Bounds on the magnetization curve of the spin-1/2 Heisenberg antiferromagnet on the square-hexagon-dodecagon lattice with the short diagonals of its dodecagons, J = (1/2, 1, 2/3, 1)

Spins 1/2 sit on the infinite square-hexagon-dodecagon lattice with the short diagonals of its dodecagons. Its 2D cell has twelve sites (A1 to A12), and A9(1,0) is A9 shifted by (1,0) cells. Each cell's 30 bonds form four symmetry classes:
class 1, J₁ = 1/2: A1–A9(1,0), A2–A12(1,0), A3–A11(1,−1), A4–A10(0,1), A5–A6(−1,1), A7–A8(0,−1) (making dimers)
class 2, J₂ = 1: A1–A2, A3–A6, A4–A8, A5–A11, A7–A10, A9–A12 (making dimers)
class 3, J₃ = 2/3: A1–A3, A2–A8, A4–A11, A5–A12, A6–A7, A9–A10 (making dimers)
class 4, J₄ = 1: A1–A6, A1–A8, A2–A3, A2–A4, A3–A7, A4–A5, A5–A9, A6–A10, A7–A9, A8–A11, A10–A12, A11–A12 (short diagonals, making hexagons)
H = Σ J Sᵢ·Sⱼ − h Σ Sᶻᵢ counts each bond once, with ħ = 1. Bound the ground-state energy per site e at every h ≥ 0, and the field h* at which all spins become polarized.

Decimal bounds and ranges are rounded outwards (lower ends down, upper ends up), the cone's coefficient of sin²θ up and its highest h down. Gaps come from the rounded bounds.

Let c₁, c₂, c₃, c₄ be the mean of ⟨S·S⟩ over each class, and m that of ⟨Sᶻ⟩. Then e = (1/4)c₁ + (1/2)c₂ + (1/3)c₃ + c₄ − hm. A piece with total spin T has Tᶻ ≤ T, so any rising line under its levels, plotted against T, is an operator inequality in Tᶻ. Averaged over the piece's symmetry copies, it holds for these means in any state. S₁, S₂, … are a piece's spins as listed, and a sum of spins shares its letter with its quantum number.

The bond A1–A9(1,0) has levels −3/4, 1/4 at T = 0, 1, so c₁ ≥ max[−3/4, 2m − 3/4].
The bond A1–A2 likewise gives c₂ ≥ max[−3/4, 2m − 3/4].
The bond A1–A3 likewise gives c₃ ≥ max[−3/4, 2m − 3/4].
The bond A1–A6 likewise gives c₄ ≥ max[−3/4, 2m − 3/4].
(a) On the triangle {A1, A3, A6}, T = S₁+S₂+S₃ gives S₁·S₂ + S₁·S₃ + S₂·S₃ = (1/2)T(T+1) − 9/8. Its lowest level for each T is −3/4, 3/4 at T = 1/2, 3/2, and Tᶻ averages to 3m. So
  c₂ + c₃ + c₄ ≥ max[−3/4, (9/2)m − 3/2].
(b) On the 5-site piece {A1, A6, A9(1,0), A2, A8}, K = S₄+S₅, L = S₂+S₃+K and T = S₁+L give 2S₁·L + S₄·S₅ = T(T+1) − L(L+1) + (1/2)K(K+1) − 3/2. Its lowest level for each T is −11/4, −11/4, 9/4 at T = 1/2, 3/2, 5/2, and Tᶻ averages to 5m. So
  2c₁ + 2c₂ + c₃ + 4c₄ ≥ max[−11/4, 25m − 41/4].

Minimizing e under these, with c₁ ≤ 1/4, c₂ ≤ 1/4, c₃ ≤ 1/4, c₄ ≤ 1/4 and |m| ≤ 1/2, gives a broken line:
h | optimal c₁, c₂, c₃, c₄ | optimal m | e ≥
0 to 1/2 | 1/4, −1/4, 1/4, −3/4 | 0 | −35/48
1/2 to 2/3 | 0, −1/2, 1/4, −1/2 | 1/8 | −2/3 − (1/8)h
2/3 to 77/48 | −1/6, −5/12, 1/12, −5/12 | 1/6 | −23/36 − (1/6)h
77/48 to 11/3 | −47/132, −47/132, 13/132, −47/132 | 13/66 | −85/144 − (13/66)h
above 11/3 | 1/4, 1/4, 1/4, 1/4 | 1/2 | 25/48 − (1/2)h
As e is concave in h, and its slope is at least −1/2, only the corners need proof, each by a positive combination of the inequalities:
  h = 0: e = (1/24)(−c₃) + (1/4)c₄ + (1/4)(c₂ + c₃ + c₄) + (1/8)(2c₁ + 2c₂ + c₃ + 4c₄) ≥ −1/96 − 3/16 − 3/16 − 11/32 = −35/48
  h = 1/2: e = (1/24)(−c₃) + (1/4)(c₄ − 2m) + (1/4)(c₂ + c₃ + c₄) + (1/8)(2c₁ + 2c₂ + c₃ + 4c₄) ≥ −1/96 − 3/16 − 3/16 − 11/32 = −35/48
  h = 2/3: e = (1/24)(c₂ − 2m) + (7/24)(c₄ − 2m) + (5/24)(c₂ + c₃ + c₄) + (1/8)(2c₁ + 2c₂ + c₃ + 4c₄) ≥ −1/32 − 7/32 − 5/32 − 11/32 = −3/4
  h = 77/48: e = (1/24)(c₂ − 2m) + (7/24)(c₄ − 2m) + (5/48)(2c₂ + 2c₃ + 2c₄ − 9m) + (1/8)(2c₁ + 2c₂ + c₃ + 4c₄) ≥ −1/32 − 7/32 − 5/16 − 11/32 = −29/32
  h = 11/3: e = (1/4)(c₁ − 2m) + (1/6)(c₂ − 2m) + (2/3)(c₄ − 2m) + (1/6)(2c₂ + 2c₃ + 2c₄ − 9m) ≥ −3/16 − 1/8 − 1/2 − 1/2 = −21/16

Trial states give upper bounds. In the cone state the spins have azimuth 0° at A1, 180° at A2, 15° at A3, 15° at A4, 180° at A5, 195° at A6, 180° at A7, 195° at A8, 15° at A9, 0° at A10, 0° at A11, 195° at A12, advancing by 120° and 240° per cell along the axes, and one polar angle θ. So e ≤ −0.3301 sin²θ + (25/48) cos²θ − (1/2)h cos θ, which is least at cos θ ≈ 0.2938 h, up to 1.
State 1 has each class-2 bond at its lowest level with T = Tᶻ = 0: c₁ = 0, c₂ = −3/4, c₃ = 0, c₄ = 0 and m = 0, so e ≤ −3/8.
State 2 has all spins up: c₁ = 1/4, c₂ = 1/4, c₃ = 1/4, c₄ = 1/4 and m = 1/2, so e ≤ 25/48 − (1/2)h.

The pieces are added one at a time below. Gaps are relative to 0.375, the size of the trial energy at h = 0. The last column is what the inequalities allow once e is at most the trial energy, before that is rounded.
h | e ≥ from bonds | with (a) | with (b) | e ≤ | gap | m over its saturated value
0 | −1.563 | −0.980 | −0.730 | −0.375 (state 1) | 95% | ≤ 0.52
1 | −1.563 | −0.980 | −0.806 | −0.403 (cone) | 107% | ≤ 0.69
2 | −1.563 | −1.042 | −0.985 | −0.623 (cone) | 97% | ≤ 0.83
3 | −1.563 | −1.202 | −1.182 | −0.991 (cone) | 51% | 0.20 to 0.97

Above h = 11/3 the lower bound equals the polarized state's energy, so h* ≤ 11/3. The cone is lower than that state up to h = 3.403. So 3.403 ≤ h* ≤ 3.667.